Free energy of a mixed-spin Heisenberg cluster of seven sites

Quantum spins a, f of size 1/2 and b, c, d, e, g of size 1 have H = ΣJ S·S′ = a·b + a·e + a·g + c·f + d·f + e·f − (a·f + b·c + c·d + d·e). With ħ and Boltzmann's constant 1, bound F = −T ln Z at T = 1.

Bounds are rounded outwards (lower ones down, upper ones up), and the gaps between them come from the printed numbers.

There are 2² × 3⁵ = 972 states. With X = S(S + 1) = 3/4 and 2, the means mₙ of Hⁿ over them are m₁ = 0, m₂ = ΣJ²XX′/3 = (6×(3/4)×2 + (3/4)² + 3×2²)/3 = 115/16 and, with three triangles, aef, cdf and def, m₃ = (2/3)ΣΠ(JX) − ΣJ³XX′/6 = (2/3)(−9/8 − 2×3) − (−57/16)/6 = −133/32. Exact integer traces give the next ones as 326365/2304, −570865/2304, 153053695/36864.

Adding angular momenta, a·(b + e + g) ≥ −2, −a·f ≥ −1/4, −c·(b + d) ≥ −2, f·(c + d + e) ≥ −2 and −d·e ≥ −1, so H ≥ −29/4. Likewise a·(b + e + g) ≤ 3/2, −a·f ≤ 3/4, −c·(b + d) ≤ 3, f·(c + d + e) ≤ 3/2 and −d·e ≤ 2, so H ≤ 35/4.

Z/972 is the mean over the spectrum of φ(x) = exp(−x), whose derivatives alternate in sign. A Gauss, Radau or Lobatto rule replaces the spectrum by a few weighted nodes with the same first K moments. It fixes none, one or both of those two ends as nodes, and the others are the roots of an orthogonal polynomial. By Hermite's remainder it overestimates Z if it has a node at −29/4, and otherwise underestimates it.
K = 2: Radau gives (115/956) φ(−29/4) + (841/956) φ(115/116) ≈ 169.4 + 0.3, so F ≥ −12.014.
   Radau gives (245/268) φ(−23/28) + (23/268) φ(35/4) ≈ 2.079 + 1×10⁻⁵, so F ≤ −7.611.
K = 3: Lobatto gives (535/6764) φ(−29/4) + 0.8821 φ(239/900) + (74/1909) φ(35/4) ≈ 111.4 + 0.7 + 6×10⁻⁶, so F ≥ −11.599.
   Gauss, from the roots of 1840x² + 1064x − 13225, gives 0.44639 φ(−2.9856) + 0.5536 φ(2.407) ≈ 8.838 + 0.050, so F ≤ −9.064.
K = 4: Radau, from the roots of 85248x² − 133588x − 431413, gives 0.036132 φ(−29/4) + 0.5855 φ(−1.599) + 0.3784 φ(3.166) ≈ 50.88 + 2.90 + 0.02, so F ≥ −10.865.
   Radau, from the roots of 154080x² + 309820x − 926143, gives 0.32819 φ(−3.655) + 0.65846 φ(1.644) + 0.013350 φ(35/4) ≈ 12.69 + 0.13 + 2×10⁻⁶, so F ≤ −9.430.
K = 5: Lobatto, from the roots of 157788x² − 59553x − 848362, gives 0.028437 φ(−29/4) + 0.4886 φ(−2.138) + 0.4772 φ(2.515) + 0.005764 φ(35/4) ≈ 40.04 + 4.14 + 0.04 + 9×10⁻⁷, so F ≥ −10.669.
   Gauss, from the roots of x³ + 1.553x² − 18.81x − 7.003, gives 0.1405 φ(−5.021) + 0.6169 φ(−0.3639) + 0.2426 φ(3.832) ≈ 21.29 + 0.89 + 0.01, so F ≤ −9.978.
K = 6: Radau, from the roots of x³ − 1.5758x² − 13.908x + 8.8291, gives 0.018782 φ(−29/4) + 0.26660 φ(−3.3546) + 0.55427 φ(0.6090) + 0.16035 φ(4.321) ≈ 26.45 + 7.63 + 0.30 + 0.002, so F ≥ −10.417.
   Radau, from the roots of x³ + 3.11093x² − 15.6767x − 16.3698, gives 0.10316 φ(−5.4396) + 0.5672 φ(−0.9249) + 0.3272 φ(3.254) + 0.002430 φ(35/4) ≈ 23.76 + 1.43 + 0.01 + 4×10⁻⁷, so F ≤ −10.106.

Twenty traces took 0.5 s. Gaps are relative to −T ln 972 − F, which is 3.41 at the last row's midpoint, and some odd K are skipped.
K | F ≥ | F ≤ | gap
6 | −10.417 | −10.106 | 9.1%
7 | −10.364 | −10.243 | 3.5%
8 | −10.313 | −10.268 | 1.3%
9 | −10.304 | −10.289 | 0.44%
10 | −10.2960 | −10.2920 | 0.12%
12 | −10.29438 | −10.29410 | 0.0082%
14 | −10.294270 | −10.294255 | 0.00044%
15 | −10.2942658 | −10.2942629 | 8.5×10⁻⁵%
For the lower bound at K = 6, the bond-by-bond floor −37/4 gives −10.782, and the floor −7.10 from a certified diagonalization gives −10.395.

The susceptibility has χT = tr M²e^(−H/T)/Z, with M = ΣSᶻ. The same rules bound that trace, on the spectrum weighted by M², and it is divided by the opposite bound on Z. The mean of M² over all states is ΣX/3 = 23/6, that of M²H is (2/9)ΣJXX′ = −19/24, and higher powers of H give 22679/864, −120083/3456, 22263901/41472, −29861737/18432. With K = 12:
T | F ≥ | F ≤ | χT ≥ | χT ≤
4 | −28.449 | −28.448 | 4.000 | 4.001
2 | −15.630 | −15.629 | 4.175 | 4.176
1 | −10.295 | −10.294 | 4.725 | 4.728
1/2 | −8.42 | −8.39 | 5.47 | 5.81
1/4 | −7.75 | −7.62 | 4.25 | 9.72